Free energy of the three-state Potts antiferromagnet on the king's-move lattice with two types of bond

The infinite king's-move lattice has a site at each integer (x,y). Sites that differ by (1,0), (1,−1) or (1,1) share a bond of type 1, and those that differ by (0,1) share a bond of type 2. Each site has one of the colours a, b, c, and δᵢⱼ is 1 for equal colours and 0 otherwise. The Boltzmann weight has a factor (5/6)^δᵢⱼ for each bond of type 1 and (1/8)^δᵢⱼ for each bond of type 2. Z sums these weights on a box of N sites with free boundaries. Bound p = lim (ln Z)/N, which is −βf per site.

Bounds are rounded outwards (lower ones down, upper ones up). Gaps and percentages come from the printed numbers.

Label sublattices by y mod 2, and give the states a, b, c independent probabilities (1/43, 20/43, 22/43) on sublattice 0; (26/33, 4/33, 1/11) on sublattice 1. By Gibbs–Bogoliubov, p is at least any state's entropy plus its mean log weight, here 0.7240 + 0.8036 ln(5/6) + (4/33) ln(1/8), so p ≥ 0.3254.

Order the sites by y, then x, and write the weight as a product of one factor W per site, which depends on that site and on a few earlier ones, its shield. Summing over the last site turns its W into a number R(shield), and so on backwards, so each site multiplies Z by between min R and max R. Moving a positive factor from some sites in one W to their translates in another leaves p unchanged, and can make R more even. Site 0 is the origin, and its shield is the first k of 1, 2, … = (−1,0), (1,−1), (0,−1), (−1,−1), (2,−1), (−2,0), (3,−1), (−3,0), (4,−1). Shield states are listed up to permuting the colours.

With nothing moved, only the sites that interact with site 0 matter.
W = (5/6)^(δ₀₁ + δ₀₂ + δ₀₄) · (1/8)^δ₀₃, so R(aaaa) = 0.072 + 2 = 2.072, R(aaab) = R(abaa) = R(abbb) = 0.087 + 0.833 + 1 = 1.920, R(aaba) = 0.579 + 0.125 + 1 = 1.704, R(aabb) = R(abab) = R(abba) = 0.6944 + 0.1042 + 1 ≈ 1.799, R(aabc) = R(abca) = R(abcb) = 0.6944 + 0.1250 + 0.8333 ≈ 1.653, R(abac) = R(abbc) = R(abcc) = 0.1042 + 2×0.8333 ≈ 1.771.
Hence, rounding outwards, 1.652 ≤ e^p ≤ 2.073, and 0.501 ≤ p ≤ 0.729.

At k = 4, move factors from 1,3 to 0,2; 2,3 to 0,1 and 3,4 to 0,1.
W = (5/6)^(δ₀₁ + δ₀₂ + δ₀₄) · (1/8)^δ₀₃ · (63/62)^(δ₀₂ − δ₁₃) · (15/14)^(δ₀₁ − δ₂₃) · (14/13)^(δ₀₁ − δ₃₄), so R(aaaa) = 1.778, R(aaab) = 1.777, R(aaba) = 0.679 + 0.125 + 1 = 1.804, R(aabb) = 1.781, R(aabc) = 1.773, R(abaa) = 1.779, R(abab) = 1.797, R(abac) = 0.1183 + 0.8333 + 0.8201 ≈ 1.772, R(abba) = 1.780, R(abbb) = 1.776, R(abbc) = 1.774, R(abca) = 1.773, R(abcb) = 1.792, R(abcc) = 1.776.
Hence, rounding outwards, 1.771 ≤ e^p ≤ 1.804, and 0.571 ≤ p ≤ 0.591.

At k = 6, move factors from 1,3 to 0,2; 2,3 to 0,1; 2,4 to 0,6 and 3,4 to 0,1.
W = (5/6)^(δ₀₁ + δ₀₂ + δ₀₄) · (1/8)^δ₀₃ · (53/52)^(δ₀₂ − δ₁₃) · (49/46)^(δ₀₁ − δ₂₃) · (104/103)^(δ₀₆ − δ₂₄) · (44/41)^(δ₀₁ − δ₃₄). The 122 sums run from R(aabcab) = 0.8091 + 0.1262 + 0.8333 ≈ 1.769 to R(abbaac) = 0.745 + 0.100 + 0.948 = 1.793.
Hence, rounding outwards, 1.768 ≤ e^p ≤ 1.793, and 0.569 ≤ p ≤ 0.584.

Next, arbitrary moved factors are optimized for each side separately, the lower one by a local search. The upper bound is then the Markov entropy decomposition, which replaces the entropy per site by that of a site given its shield. Gaps are relative to Δ = p − 0.2231, the gain over uniformly random states, which is 0.353 at the midpoint of the best bounds.
k | shield states | p ≥ | p ≤ | gap/Δ | time
4 | 14 | 0.5730 | 0.5810 | 2.3% | 0.1 s
5 | 41 | 0.5730 | 0.5810 | 2.3% | 0.1 s
6 | 122 | 0.57625 | 0.57670 | 0.13% | 0.2 s
7 | 365 | 0.57641 | 0.57667 | 0.074% | 0.2 s
8 | 1,094 | 0.576494 | 0.576528 | 0.0096% | 0.6 s
9 | 3,281 | 0.576496 | 0.576528 | 0.0091% | 4 s

Adding (−2,0) at k = 6 divides the gap by 18, while adding (2,−1) at k = 5 doesn't change it to the digits shown. The Bethe approximation, 0.5823, lies 1.6% of Δ above the best upper bound. At k = 7, the upper bound is 0.729 with nothing moved, no better with one-site factors, 0.57892 with pairs, 0.57676 with triples and 0.57667 with four-site factors, as with all factors.

The local distribution that attains the k = 9 upper bound has, uncertified, ⟨δᵢⱼ⟩ = 0.315 on type 1 and ⟨δᵢⱼ⟩ = 0.059 on type 2, against 0.268 and 0.121 in the product state. With the weight (1/8)^(δᵢⱼ) changed to w^(δᵢⱼ), the bounds on p are these.
w | product state ≥ | k = 7 ≥ | k = 7 ≤
1/15 | 0.272 | 0.54855 | 0.54890
1/10 | 0.302 | 0.56455 | 0.56485
1/8 | 0.325 | 0.57641 | 0.57667
1/6 | 0.365 | 0.59590 | 0.59611
1/5 | 0.399 | 0.61126 | 0.61143
1/3 | 0.550 | 0.670659 | 0.670730